Extinction rate of a population with one-way infection, coalescence and death by isolation

Each site of an infinite chain is empty (0) or holds a particle (1). Strings of adjacent sites change as follows:
1 → 0 at rate 1
10 → 11 at rate 1.5
11 → 10 and 11 → 01 at rate 1 each
010 → 000 at rate 1.5
Bound the gap α above the empty state: the supremum of the rates at which the mean particle number decays exponentially from every finite start.

Bounds are rounded outwards (lower ones down, upper ones up). Percentages come from the printed bounds.

Let [w] count the occurrences of a pattern w, with * for any site, and let a prime denote the expected rate of change. Empty sites can be eliminated, as in [10] = [1] − [11]. Then
[1]′ = −[1] − 0.5[11] − 1.5[111]
[11]′ = 1.5[1] − 5.5[11] + 1.5[1*1] − 3.5[111]
[1*1]′ = 1.5[11] − 5[1*1] − 0.5[111] + 1.5[1**1] + 0.5[1*11] − [11*1] − 3[1111]
[111]′ = 1.5[11] + 1.5[1*1] − 10[111] + 1.5[1*11] − 3.5[1111]

Lower bounds. These equations need not close. It is enough to find a combination F, at least a multiple of the particle number, with F′ ≤ −γF in every finite configuration; then α ≥ γ.
- F = [1] has F′ = −[1] − 0.5[11] − 1.5[111]. On the configurations 1, 11, 101, 111, 1001, 1011, 1101, 1111, −F′/F is 1.00, 1.25, 1.00, 1.83, 1.00, 1.17, 1.17, 2.13. In general −F′ − F = 0.5[11] + 1.5[111] ≥ 0, so α ≥ 1.
- F = 8[1] − [11] = 7[1] + [01] has F′ = −9.5[1] + 1.5[11] − 1.5[1*1] − 8.5[111]. On the configurations 1, 11, 101, 111, 1001, 1011, 1101, 1111, −F′/F is 1.19, 1.17, 1.28, 1.61, 1.19, 1.24, 1.24, 1.84. In general −F′ − 1.16F = 0.05[1] + 0.17[010] + 1.5[101] + 9.83[111] ≥ 0, so α ≥ 1.16.
- F = 15[1] − 3[11] − [1*1] − [111] = 10[1] + 4[01] + [001] + 2[011] has F′ = −19.5[1] + 6[11] − [1*1] − 1.5[111] − 1.5[1**1] − 2[1*11] + [11*1] + 6.5[1111]. On the configurations 1, 11, 101, 111, 1001, 1011, 1101, 1111, −F′/F is 1.30, 1.22, 1.38, 1.32, 1.35, 1.39, 1.32, 1.30. In general −F′ − 1.2F = 0.6[01] + 3.1[101] + 0.9[0010] + 4[0111] + 1.5[1001] + 2.6[1011] + 0.5[1101] ≥ 0, so α ≥ 1.2.

Upper bounds. Ending the process once its particles span more than 3 sites only speeds the decay. The shapes 1, 11, 101, 111 then have the generator G = [[−4,1.5,0,0], [4,−5.5,0,1.5], [5,0,−8,1.5], [0,4,3,−8.5]]. The vector f = (28, 44, 31, 39) has −Gf = (46, 71.5, 49.5, 62.5) ≤ 1.65f, so α ≤ 1.65. Widths 2, 4, 6, 9, 12 with f optimized give 2.19, 1.43, 1.313, 1.2897, 1.28796 (the last in 4 s).

An F with F′ ≥ −γF likewise gives α ≤ γ. Linear programs over the patterns up to each length, verified in integers, give:
length | α ≥ | α ≤ | seconds
1 | 1.00 | 3.00 | 0.2
2 | 1.17 | 1.84 | 0.2
3 | 1.259 | 1.46 | 0.2
4 | 1.2858 | 1.341 | 0.2
5 | 1.28760 | 1.308 | 0.3
6 | 1.28780 | 1.2955 | 0.7
8 | 1.28783 | 1.2891 | 14

So 1.28783 ≤ α ≤ 1.28796, a width of 0.010% of the upper bound. Counts of single sites reach 78% of the upper bound.